Density-matrix bounds for phosphaethene (H₂CPH) as the C–P bond stretches, (8e, 8o)

The model geometry is planar Cs, with these bond lengths in Å: C–P 1.67; C–H1 1.09; C–H2 1.09; P–H3 1.43. Angles: H1–C–P 119°, H2–C–P 125°, H3–P–C 97°. Dihedral: H1–C–P–H3 180°. From there C–P is set to r = 1.4, 1.67, 2, 2.4, 2.8, 3.3 and 4.2 Å, the pieces moving rigidly. At each point H is the Coulomb Hamiltonian of 8 electrons in the 8 natural orbitals of a ¹A′ CASSCF/cc-pVDZ solution, with 8 inner orbitals (7 a′, 1 a″) kept full. This finite model is defined by its integrals in double precision, and its lower bounds say nothing about the continuum.

Orbitals at 1.67 Å (Cs labels; main atomic weights):
1 (a′): σ(C–P, C–H); C 2s 50%, H1 1s 19%, H2 1s 18%
2 (a′): σ(C–H); C 2p 56%, H2 1s 22%
3 (a′): σ(C–P); C 2p 51%, P 3p 36%
4 (a″): π(C–P); P 3p 50%, C 2p 49%
5 (a″): π*(C–P); C 2p 51%, P 3p 48%
6 (a′): σ*(C–P); P 3p 41%, C 2s 26%
7 (a′): σ*(C–H); H1 1s 31%, C 2p 23%, H2 1s 21%
8 (a′): σ*(C–H); C 2p 38%, H2 1s 30%

E(r) is H's lowest singlet eigenvalue, in millihartree (mEh) from −380.308 hartree. The correlation energy will mean its depth below the restricted Hartree–Fock solution of H that is reached from Φ, the closed-shell determinant of these orbitals with most weight in that state. How do the lower bounds hold up along this path, and do MP2 or coupled cluster fall below them?

Energy bounds are rounded outwards (lower ones down, upper ones up), and MP2, CCSD and CCSD(T) energies towards E. The bounds' gaps, and the percentages that follow, come from the printed numbers.

⟨H⟩ is linear in the one- and two-electron density matrices (the moments), so its minimum under conditions that every state obeys is a lower bound, here certified in interval arithmetic. The minimizing moments are called the optimum. With annihilators a, occupations n = a†a and their total N, ⟨B†B⟩ ≥ 0 for any linear combination B of monomials aa (D), a†a† (Q) or a†a (G). For aaa (T1) or a†aa (T2), the three-electron terms cancel in ⟨B†B + BB†⟩ ≥ 0. The moments are spin-invariant, and obey the sum rules ⟨X(N − 8)⟩ = ⟨XS_z⟩ = 0 for X = 1 or a†a.

Full CI gives the trial state Ψ (¹A′), which is numerically exact, so the gaps below are the lower bounds' own slack.
r | natural occupations | weight of Φ | correlation energy | E ≤
1.4 Å | 1.99 1.98 1.98 1.96 0.04 0.02 0.02 0.01 | 0.95 | 87.1 | −5.512
1.67 Å | 1.98 1.98 1.97 1.92 0.08 0.02 0.02 0.02 | 0.93 | 102 | −101.958
2 Å | 1.98 1.98 1.95 1.81 0.19 0.05 0.02 0.02 | 0.87 | 128 | −70.315
2.4 Å | 1.98 1.97 1.88 1.61 0.39 0.12 0.02 0.02 | 0.74 | 157 | −2.302
2.8 Å | 1.98 1.97 1.70 1.33 0.67 0.31 0.02 0.02 | 0.55 | 156 | 42.948
3.3 Å | 1.98 1.97 1.39 1.11 0.89 0.62 0.02 0.02 | 0.34 | 153 | 64.322
4.2 Å | 1.98 1.97 1.11 1.02 0.98 0.89 0.02 0.02 | 0.22 | 157 | 70.814

Lower bounds, with each gap as a share of the correlation energy:
r | DQ | DQG | DQG+T1 | DQG+T1+T2
1.4 Å | −472 (536%) | −16.61 (13%) | −8.18 (3.1%) | −5.784 (0.31%)
1.67 Å | −604 (492%) | −116.42 (14%) | −105.53 (3.5%) | −102.369 (0.40%)
2 Å | −639 (444%) | −88.67 (14%) | −75.66 (4.2%) | −71.054 (0.58%)
2.4 Å | −718 (456%) | −24.5 (14%) | −9.41 (4.5%) | −3.609 (0.83%)
2.8 Å | −792 (535%) | 21.6 (14%) | 35.97 (4.5%) | 41.642 (0.84%)
3.3 Å | −846 (595%) | 45.39 (12%) | 59.02 (3.5%) | 63.704 (0.40%)
4.2 Å | −915 (628%) | 55.12 (10%) | 67.00 (2.4%) | 70.506 (0.20%)
mean seconds | 0.3 | 0.5 | 1.2 | 8.5

Next is the DQG optimum, uncertified. An eigenvalue is the least value of a condition's mean square over B with coefficients of norm 1 (– if above −10⁻⁵).
r | DQG gap | largest difference from Ψ's occupations | T1 eigenvalue | T2 eigenvalue | gap closed by T1
1.4 Å | 11.098 | 0.0057 | −0.0063 | −0.010 | 76%
1.67 Å | 14.462 | 0.0088 | −0.0088 | −0.013 | 75%
2 Å | 18.355 | 0.012 | −0.012 | −0.016 | 71%
2.4 Å | 22.198 | 0.030 | −0.019 | −0.032 | 68%
2.8 Å | 21.348 | 0.025 | −0.027 | −0.047 | 67%
3.3 Å | 18.932 | 0.054 | −0.046 | −0.078 | 72%
4.2 Å | 15.694 | 0.033 | −0.041 | −0.073 | 76%

At 1.67 Å, Ψ has the leading weights |22220000⟩ 0.927, |22202000⟩ 0.032, |22111100⟩ 0.0089 (digits are occupations of that point's natural orbitals, in order). The DQG optimum violates T1, for example on orbitals 1 [σ(C–P, C–H)], 4 [π(C–P)] and 5 [π*(C–P)]. For B = a₅↑a₄↑a₁↑ (braces are anticommutators), {B†, B} = n₁↑n₄↑n₅↑ + (1−n₁↑)(1−n₄↑)(1−n₅↑) = 1 − n₁↑ − n₄↑ − n₅↑ + n₁↑n₄↑ + n₁↑n₅↑ + n₄↑n₅↑ has the mean 0.001 in Ψ, but −0.002 in that optimum. Alone, this inequality gives E ≥ −116.22, closing 1.4% of the gap.

That optimum also violates T2, for example on orbitals 1 [σ(C–P, C–H)], 2 [σ(C–H)] and 5 [π*(C–P)]. Take B₁ = a†₁↓a₅↓a₂↑ and B₂ = a†₂↓a₅↓a₁↑.
rounded mean of | Ψ | DQG
{B₁†, B₁} = (1−n₁↓)n₂↑n₅↓ + n₁↓(1−n₂↑)(1−n₅↓) = n₁↓ − n₁↓n₂↑ − n₁↓n₅↓ + n₂↑n₅↓ | 0.0089 | 0.0117
{B₂†, B₂} = n₁↑(1−n₂↓)n₅↓ + (1−n₁↑)n₂↓(1−n₅↓) | 0.0054 | −0.0006
{B₁†, B₂} = −[n₅↓ + (1−n₅↓)]a†₂↑a†₂↓a₁↓a₁↑ = −a†₂↑a†₂↓a₁↓a₁↑ | −0.0032 | −0.0043
The last column's −0.0006 for B₂ is already impossible, and the cross term makes it worse. For B = B₁ + 2B₂, ⟨B†B + BB†⟩ = 0.0117 − 4×0.0006 − 4×0.0043 = −0.0079, against 0.0177 in Ψ. Alone, this 2×2 block gives E ≥ −116.38, closing 0.3% of the gap.

At 2.4 Å, where the DQG gap is largest in mEh, Ψ has the leading weights |22220000⟩ 0.740, |22202000⟩ 0.157, |22111100⟩ 0.037. The DQG optimum violates T2, for example on orbitals 4 [π(C–P)], 5 [π*(C–P)] and 6 [σ*(C–P)]. Take B₁ = a†₆↑a₅↑a₄↑ and B₂ = a†₆↓a₅↑a₄↓.
rounded mean of | Ψ | DQG
{B₁†, B₁} = n₄↑n₅↑(1−n₆↑) + (1−n₄↑)(1−n₅↑)n₆↑ = n₆↑ + n₄↑n₅↑ − n₄↑n₆↑ − n₅↑n₆↑ | 0.018 | 0.011
{B₂†, B₂} = n₄↓n₅↑(1−n₆↓) + (1−n₄↓)(1−n₅↑)n₆↓ | 0.003 | −0.001
{B₁†, B₂} = −[n₅↑ + (1−n₅↑)]a†₄↑a†₆↓a₆↑a₄↓ = −a†₄↑a†₆↓a₆↑a₄↓ | −0.002 | −0.009
The last column's −0.001 for B₂ is already impossible, and the cross term makes it worse. For B = B₁ + B₂, ⟨B†B + BB†⟩ = 0.011 − 0.001 − 2×0.009 = −0.008, against 0.017 in Ψ. Alone, this 2×2 block gives E ≥ −24.2, closing 1.4% of the gap.

That optimum also violates T1, for example on orbitals 3 [σ(C–P)], 4 [π(C–P)] and 6 [σ*(C–P)]. Take B₁ = a₆↑a₄↓a₃↑ and B₂ = a₆↓a₄↑a₃↑.
rounded mean of | Ψ | DQG
{B₁†, B₁} = n₃↑n₄↓n₆↑ + (1−n₃↑)(1−n₄↓)(1−n₆↑) = 1 − n₃↑ − n₄↓ − n₆↑ + n₃↑n₄↓ + n₃↑n₆↑ + n₄↓n₆↑ | 0.017 | 0.005
{B₂†, B₂} = n₃↑n₄↑n₆↓ + (1−n₃↑)(1−n₄↑)(1−n₆↓) | 0.004 | 0.000
{B₁†, B₂} = [n₃↑ + (1−n₃↑)]a†₄↓a†₆↑a₆↓a₄↑ = a†₄↓a†₆↑a₆↓a₄↑ | 0.002 | 0.009
In the last column B₂ has a mean square of about zero, which by Cauchy–Schwarz leaves no room for such a cross term. For B = B₁ − B₂, ⟨B†B + BB†⟩ = 0.005 + 0.000 − 2×0.009 = −0.013, against 0.017 in Ψ. Alone, this 2×2 block gives E ≥ −24.3, closing 0.9% of the gap.

At 4.2 Å, Ψ has the leading weights |22111100⟩ 0.238, |22220000⟩ 0.216, |22202000⟩ 0.205. The DQG optimum violates T1, for example on orbitals 3 [σ(C–P)], 4 [π(C–P)], 5 [π*(C–P)] and 6 [σ*(C–P)]. Take B₁ = a₅↑a₃↓a₃↑ and B₂ = a₆↑a₄↓a₃↑.
rounded mean of | Ψ | DQG
{B₁†, B₁} = n₃↑n₃↓n₅↑ + (1−n₃↑)(1−n₃↓)(1−n₅↑) = 1 − n₃↑ − n₃↓ − n₅↑ + n₃↑n₃↓ + n₃↑n₅↑ + n₃↓n₅↑ | 0.375 | 0.485
{B₂†, B₂} = n₃↑n₄↓n₆↑ + (1−n₃↑)(1−n₄↓)(1−n₆↑) | 0.163 | 0.055
{B₁†, B₂} = [n₃↑ + (1−n₃↑)]a†₃↓a†₅↑a₆↑a₄↓ = a†₃↓a†₅↑a₆↑a₄↓ | −0.246 | −0.203
In the last column the cross term's size exceeds the Cauchy–Schwarz limit √(0.485×0.055) = 0.163. For B = B₁ + 2B₂, ⟨B†B + BB†⟩ = 0.485 + 4×0.055 − 4×0.203 = −0.107, against 0.043 in Ψ. Alone, this 2×2 block, the better of two tried, gives E ≥ 55.17, closing 0.3% of the gap.

MP2, CCSD (iterated from the CISD amplitudes) and CCSD(T) are floating-point values for the same H, on the restricted Hartree–Fock solution that Φ relaxes to. A value below a lower bound is marked with the first rung that shows it. A – means that the method was not run, the reference being too poor, or did not converge. Unmarked values lie above E.
r | HOMO–LUMO gap (hartree) | MP2 | CCSD | CCSD(T)
1.4 Å | 0.73 | 7.6 | −4.94 | −5.23
1.67 Å | 0.53 | −84.7 | −100.92 | −101.46
2 Å | 0.39 | −46.7 | −67.8 | −69.30
2.4 Å | 0.30 | 63.4 | 8.0 | −12.1 < DQG+T1
2.8 Å | 0.31 | 156.8 | 62.2 | −3.6 < DQG
3.3 Å | 0.32 | 183.6 | – | –
4.2 Å | 0.31 | 196.4 | 158.2 | 158.0
CCSD(T) is below this H's exact energy at 2.4 Å and 2.8 Å, at 2.8 Å by at least 41.642 − (−3.6) = 45.242 mEh (29% of the correlation energy).

One point's lower bound and another's upper bound enclose E(4.2 Å) − E(1.67 Å), which the trial energies put at 172.772.
conditions | at least | at most | width over that
DQG | 55.12 − (−101.958) = 157.078 | 70.814 − (−116.42) = 187.234 | 17%
DQG+T1 | 67.00 − (−101.958) = 168.958 | 70.814 − (−105.53) = 176.344 | 4.3%
DQG+T1+T2 | 70.506 − (−101.958) = 172.464 | 70.814 − (−102.369) = 173.183 | 0.42%
DQG proves that 1.67 Å is the lowest of these points in this orbital space, whereas DQ cannot rule out 1.4 Å, 2 Å, 2.4 Å, 2.8 Å, 3.3 Å or 4.2 Å.